One qubit and one mode with rotating-wave coupling

With Pauli matrices X, Y, Z and an untruncated oscillator a, in units of a's quantum,
H = 0.25Z + a†a + [(0.5X − 0.5iY)a† + h.c.].
Bound the ground energy E from below, by sums of squares and by constraints on the ground state's moments.

Bounds are rounded outwards (lower ones down, upper ones up). Gaps and percentages come from the printed numbers.

H is real and commutes with Z(−1)^(a†a). A Ritz state with up to 2 quanta gives E ≤ −0.53077640, which is S ≈ 0.281 below the uncoupled level at −0.250. Dropping the square A†A with A = 0.5X − 0.5iY + a leaves −0.5 − 0.25Z, so E ≥ −0.7500, a gap of 0.78 S.

Any other squares A†A may be dropped too, if what remains acts on the qubit alone. Letting A combine a, a† and qubit operators of the same symmetry gives −0.6077, closing 65% of that gap. Further terms in A, the best pair first:
Za and Za†: −0.53077641, 99.999995% closed.

Rounded, such a certificate is H = R + Σ Qᵢⱼvᵢ†vⱼ, with Q positive semidefinite and given by its lower triangle:
v = (X, iY, a, a†, Za, Za†),
Q = [0.223; −0.082, 0.223; 0.195, −0.195, 0.457; 0.055, 0.055, 0, 0.043; −0.195, 0.195, −0.043, 0, 0.457; 0.055, 0.055, 0, 0.043, 0, 0.043].
Expanding reproduces H's terms with oscillators, here up to adjoints:
Xa: 0.195 + 0.055 + 0.195 + 0.055 = 0.5
iYa: 0.195 + 0.055 + 0.195 + 0.055 = 0.5
a†a: 0.457 + 0.043 + 0.457 + 0.043 = 1
Za†a: −2·0.043 + 2·0.043 = 0
What remains is R = −0.532, so E ≥ −0.532. This short version closes 99% of the first gap.

Allowing every A that is linear in the oscillator is the same as minimizing ⟨H⟩ over moments of degree 2 with all ⟨A†A⟩ ≥ 0, and gives −0.53077641. An eigenstate also has ⟨[H, O]⟩ = 0.
A ground state has ⟨O†[H, O]⟩ ≥ 0 as well, since O cannot lower its energy. One case limits the fourth moment:
O = a²: ⟨Xa†²a − iYa†²a + 2a†²a²⟩ ≤ 0.

With O running over the products whose commutator fits the degree, and ⟨Oᵢ†[H, Oⱼ]⟩ a positive matrix, these constraints leave the bound at −0.53077641, a gap of 3.6e-8 S, both at degree 2 (7 moments, 20 ms) and at degree 4 (17 moments, 20 ms). The solver's residuals are bounded with the ground state's ‖aᵏψ‖ ≤ 1, which follows from taking those powers for O. Maximizing ⟨H⟩ under all the constraints gives E ≤ −0.39 with no trial state.

With ⟨H⟩ held below the Ritz bound, the squares and commutators of degree 4, with the limits on fourth moments, enclose these moments of the equal mixture of ground states:
moment | optimum with squares of degree 2 (uncertified) | proved
⟨Z⟩ | 0.243 | [0.2425, 0.2426]
⟨Xa⟩ | −0.485 | [−0.4851, −0.4850]
⟨iYa⟩ | −0.485 | [−0.4851, −0.4850]
⟨a²⟩ | within 1e-4 of 0 | [−0.0001, 0.0001]
⟨a†a⟩ | 0.379 | [0.3787, 0.3788]